A Delsarte–Yudin test of the axes through an eigenspace embedding of the Conway–Smith graph as a ground state of 1/r on ℝP¹¹

N = 63 undirected axes in ℝ¹² act as classical particles. Two at an angle θ have the distance r = sin θ. The energy E sums 1/r over all 1953 pairs, and E₀ is its minimum. The candidate is the axes through the vertices of the Conway–Smith graph, which is distance-regular with intersection array {10, 6, 4, 1; 1, 2, 6, 10}, projected on the eigenspace 5 of its adjacency matrix and normalized.

Bounds are rounded outwards (lower ones down, upper ones up). Unlike other decimals, differences from a bound (also as percentages) use its printed value, and shares of the slack are rounded so that they add up.

A vertex has 10, 30, 20, 2 others at graph distances 1, 2, 3, 4. The eigenvalue equation for the inner products t_i at distance i reads 10t₁ = 5, 1 + 3t₁ + 6t₂ = 5t₁, 2t₁ + 4t₂ + 4t₃ = 5t₂, 6t₂ + 3t₃ + t₄ = 5t₃, so they are 1/2, 0, −1/4, −1/2. Their squares sum to 21/4 over all vertices, which confirms the dimension 63/(21/4) = 12. For axes these inner products are squared.

With t = cos²θ, a pair has f(t) = 1/(1 − t)^(1/2). The zonal polynomials of ℝP¹¹ are P₁ = (12t − 1)/11, P₂ = (224t² − 84t + 3)/143, P₃ = (384t³ − 288t² + 48t − 1)/143, P₄ = (12672t⁴ − 14784t³ + 5040t² − 504t + 7)/2431, … Decimals are calculated from unrounded values, and then rounded.
t | partners n | f | P₁ | P₂ | P₃ | P₄
0 | 30 | 1 | −1/11 | 3/143 | −1/143 | 7/2431
1/16 | 20 | 1.0328 | −1/44 | −1/104 | 31/4576 | −383/113152
1/4 | 12 | 1.1547 | 2/11 | −4/143 | −1/143 | 29/4862
So E/N = ½ Σ n f = 32.2562. The candidate's structure factors S_k = 1 + Σ n P_k are S₁ = 0, S₂ = 315/286, S₃ = 963/1144, S₄ = 339255/311168, so it's a 1-design. Any configuration's S_k are sums of squares, and for h = Σ c_k P_k,
2E/N = 63c₀ − h(1) + Σ n (f − h) + Σ_(k≥1) c_k S_k.
A bound needs h ≤ f and c₁, c₂, … ≥ 0.

Interpolating f at its own 0, 1/16, 1/16, 1/4, 1/4 gives Newton coefficients 1, 0.524729, 0.417526, 0.449057, 0.514017, and h = 1.05098 + 0.659736 P₁ + 0.521577 P₂ + 0.318766 P₃ + 0.0986092 P₄. It proves E₀/N ≥ 31.781, and misses the candidate by (c₂S₂ + c₃S₃ + c₄S₄)/2 ≈ 0.475.

With S₁ = 0 the 62 partners have the mean t = 17/248, so Jensen's inequality suggests a tangent nearby. At t = 1/15, f = 1.0351 and f′ = 0.554517, so the tangent is h = 1.04434 + 0.508307 P₁. The slack f − h = (t − 1/15)² f⁽²⁾(ξ)/2 is nonnegative, like every derivative of f. Hence E₀/N ≥ (63c₀ − h(1))/2 ≈ (63 × 1.04434 − 1.55265)/2, and
32.120 ≤ E₀/N ≤ 32.257.

These bounds differ by 0.137, which is 41% of the 0.331 saved over random positions. Of the slack, 20.6% comes from t = 0, 0.1% from t = 1/16 and 79.3% from t = 1/4. The candidate is not a ground state: numerical descent reaches a verified E/N ≤ 32.137, which is below the candidate's E/N by 0.119, or 87% of the gap. So 32.120 ≤ E₀/N ≤ 32.137.